Bounds on the magnetization curve of the mixed-spin (1/2, 3/2) Heisenberg antiferromagnet on the two-sublattice simple cubic lattice

Spins 1/2 (A sites) and 3/2 (B sites) sit on the infinite simple cubic lattice. Its 3D cell has two sites (A, B), and B(0,1,0) is B shifted by (0,1,0) cells. Each cell's six bonds are equivalent, with J = 1: A–B, A–B(0,1,0), A–B(0,0,−1), A–B(−1,1,0), A–B(−1,0,−1), A–B(−1,1,−1).
H = Σ J Sᵢ·Sⱼ − h Σ Sᶻᵢ counts each bond once, with ħ = 1. Bound the ground-state energy per site e at every h ≥ 0, and the field h* at which all spins become polarized.

Decimal bounds and ranges are rounded outwards (lower ends down, upper ends up). Gaps come from the rounded bounds.

Let c be the mean of ⟨S·S⟩ over the bonds, and m that of ⟨Sᶻ⟩, which by site letter is m = (1/2)m(A) + (1/2)m(B). Then e = 3c − hm. A piece with total spin T has Tᶻ ≤ T, so any rising line under its levels, plotted against T, is an operator inequality in Tᶻ. Averaged over the piece's symmetry copies, it holds for these means in any state. S₁, S₂, … are a piece's spins as listed, and a sum of spins shares its letter with its quantum number.

The bond A–B has levels −5/4, 3/4 at T = 1, 2, so c ≥ max[−5/4, 2m(A) + 2m(B) − 13/4].
(a) On the six-arm star {A, B, B(0,1,0), B(0,0,−1), B(−1,1,0), B(−1,0,−1), B(−1,1,−1)}, K = S₂+…+S₇ and T = S₁+K give S₁·K = (1/2)T(T+1) − (1/2)K(K+1) − 3/8. Its lowest level for each T is −1, −3/2, −2, −5/2, −3, −7/2, −4, −9/2, −5, 9/2 at T = 1/2, 3/2, 5/2, 7/2, 9/2, 11/2, 13/2, 15/2, 17/2, 19/2, and Tᶻ averages to m(A) + 6m(B). So
  6c ≥ max[−5, (19/2)m(A) + 57m(B) − 343/4].
(b) On the square {A, A(1,0,0), B(0,1,0), B(0,0,−1)} (opposite corners first), K = S₁+S₂, L = S₃+S₄ and T = K+L give K·L = (1/2)T(T+1) − (1/2)L(L+1) − (1/2)K(K+1). Its lowest level for each T is −2, −3, −4, −1, 3 at T = 0, 1, 2, 3, 4, and Tᶻ averages to 2m(A) + 2m(B). So
  4c ≥ max[−4, 6m(A) + 6m(B) − 10, 8m(A) + 8m(B) − 13].

Minimizing e under these, with c ≤ 3/4, |m(A)| ≤ 1/2 and |m(B)| ≤ 3/2, gives a broken line:
h | optimal c | optimal m(A), m(B) | e ≥
0 to 9 | −5/6 | −11/30, 133/90 | −5/2 − (5/9)h
9 to 12 | −1/4 | 1/38, 28/19 | −3/4 − (3/4)h
above 12 | 3/4 | 1/2, 3/2 | 9/4 − h
As e is concave in h, and its slope is at least −1, only the corners need proof, each by a positive combination of the inequalities:
  h = 0: e = 3c ≥ −5/2
  h = 9: e = (3/2)(2c − 3m(A) − 3m(B)) ≥ −15/2
  h = 12: e = 3(c − 2m(A) − 2m(B)) ≥ −39/4

Trial states give upper bounds. In the cone state the spins have azimuth 0° at A, 180° at B in every cell, and one polar angle θ. So e ≤ −(9/4) sin²θ + (9/4) cos²θ − h cos θ, which is least at cos θ = (1/9)h, up to 1.
State 1 has A down and the rest up: c = −3/4 and m = 1/2, so e ≤ −9/4 − (1/2)h.
State 2 has all spins up: c = 3/4 and m = 1, so e ≤ 9/4 − h.

The pieces are added one at a time below. Gaps are relative to 2.250, the size of the trial energy at h = 0. The last column is what the inequalities allow once e is at most the trial energy, before that is rounded.
h | e ≥ from bonds | with (a) | with (b) | e ≤ | gap | m over its saturated value
0 | −3.750 | −2.500 | −2.500 | −2.250 (state 1) | 11% | ≤ 0.59
2 | −4.750 | −3.709 | −3.612 | −3.250 (state 1) | 16% | 0.37 to 0.61
4 | −5.750 | −4.917 | −4.723 | −4.250 (state 1) | 21% | 0.43 to 0.65
6 | −6.750 | −6.125 | −5.834 | −5.250 (state 1) | 26% | 0.45 to 0.75
8 | −7.750 | −7.334 | −6.945 | −6.250 (state 1) | 31% | 0.46 to 0.88
10 | −8.750 | −8.542 | −8.250 | −7.750 (state 2) | 22% | 0.52 to 1.00

Above h = 12 the lower bound equals the polarized state's energy, so h* ≤ 12. The cone is lower than that state up to h = 9. Small tilts εu, with u = 3, −1 on A, B, do better. As Σ(uᵢ − uⱼ)² is 96, they change a cell's energy by ε²/2 times hΣSᵢuᵢ² − ΣJSᵢSⱼ(uᵢ − uⱼ)² = 6h − 72, which is negative for h < 12. So h* = 12 exactly.